Barta bounds for the 1sσ level of FeH²⁶⁺ at R = 0.1

An electron in ℝ³ has H = −½Δ − 26/r_A − 1/r_B in atomic units, with A and B fixed 0.1 apart. With ξ = (r_A+r_B)/0.1 and η = (r_B−r_A)/0.1, 1sσ is f(ξ)g(η), where f has no node and g has no node. We enclose its energy E without any integral.

Bounds are rounded outwards (lower ones down, upper ones up). Gaps come from the printed bounds.

The atomic ψ = exp(−26r_A) has Hψ/ψ = −338 − 1/r_B, which has no floor. With both cusps, exp(−26r_A − r_B) has Hψ/ψ = −677/2 − 26cos θ, where AB subtends θ at the electron, so −729/2 ≤ E ≤ −625/2.

For E = −200p², 2r_Ar_B(H−E) acts on fg as the sum of
X = −(ξ²−1)∂² − 2ξ∂ + p²(ξ²−1) − 2.7ξ and Y = −(1−η²)∂² + 2η∂ + p²(1−η²) − 2.5η.
X's lowest eigenvalue α and Y's lowest β grow with p and cancel at 1sσ, so α + β ≥ 0 at some p proves E ≥ −200p². By Barta's inequality they lie within the ranges of Xf/f and Yg/g for positive trial functions.

From below, take p = 1.325, t = (ξ−1)/(ξ+1) in [0,1), and f = (ξ+1)^(0.02) e^(−1.325ξ). Then Xf/f has the term (2.65×1.02 − 2.7)ξ ≥ 0.003, and the rest is −0.073 − 0.0004t, which runs from −0.0730 at t = 0 to −0.0734 at 1. Adding the ξ term's 0.003, α ≥ −0.071.
Put g = exp(∫v dη) with v = 1.25 + 0.04η. Then Yg/g = 1.7556 − 2.5η − 1.7556η² − (1−η²)(1.6025 + 0.1η + 0.0016η²) + 2η(1.25 + 0.04η)
= 0.1531 − 0.1η − 0.0747η² + 0.1η³ + 0.0016η⁴,
whose turning and end values are 0.0800 at η = −1, 0.1749 at −0.38, 0.0763 at 0.87 and 0.0800 at 1. So β ≥ 0.076, α + β ≥ 0.005, and E ≥ −200(1.325)² ≥ −351.2. Here and below, coefficients are shown rounded, but each step and value uses the exact ones.

From above, take p = 1.315, and f = (ξ+1)^(0.02) e^(−1.315ξ). Then Xf/f has the term (2.63×1.02 − 2.7)ξ ≤ −0.0174, and the rest is −0.0726 − 0.0004t, which runs from −0.0726 at t = 0 to −0.0730 at 1. Adding the ξ term's −0.0174, α ≤ −0.090.
Put g = exp(∫v dη) with v = 1.28 + 0.01η. Then Yg/g = 1.7292 − 2.5η − 1.7292η² − (1−η²)(1.6484 + 0.0256η + 0.0001η²) + 2η(1.28 + 0.01η)
= 0.0808 + 0.0344η − 0.0609η² + 0.0256η³ + 0.0001η⁴,
whose turning and end values are −0.0400 at η = −1, 0.0865 at 0.37 and 0.0800 at 1. So β ≤ 0.087, α + β ≤ −0.003, and E ≤ −200(1.315)² ≤ −345.8.

At p = 1.325, β's floor 0.076 becomes −2.42 without the coefficient 1.25 and 0.00 without the coefficient 0.04. Without (ξ+1)^(0.02), Xf/f would fall like −0.05ξ and give no bound.

Tuning p and the polynomials in the two exponents, of the listed degrees in t and η, gives these bounds on E. It starts from a fit to the finite-difference results below. The slack is how far the floors lie under α and β at the true p.
degrees | lower | upper | gap/(−E) | slack under α, β | time
0, 0 | −1227 | −83 | 329% | 0.0005, 3 | 4 ms
0, 1 | −365 | −346 | 5.5% | 0.0005, 0.09 | 30 ms
1, 2 | −349.7 | −347.4 | 0.66% | 9×10⁻⁶, 0.01 | 80 ms
1, 3 | −348.18 | −347.74 | 0.13% | 9×10⁻⁶, 0.003 | 70 ms
2, 4 | −347.896 | −347.810 | 0.025% | <10⁻⁶, 0.0004 | 70 ms
3, 6 | −347.8418 | −347.8392 | 0.00075% | <10⁻⁶, 1×10⁻⁵ | 0.1 s
4, 8 | −347.840399 | −347.840390 | 2.6×10⁻⁶% | <10⁻⁶, <10⁻⁶ | 0.1 s

Finite differences, uncertified, give E ≈ −347.840 and α = −β ≈ −0.08617. At degree 2, the best Yg/g touches its floor at −1.00 (weight 0.12) and 0.73 (weight 0.88), the weights being the Lagrange multipliers of the search for the highest floor. As a distribution these have ⟨η⟩ = 0.52 and ⟨η²⟩ = 0.59, against the true 0.62 and 0.52.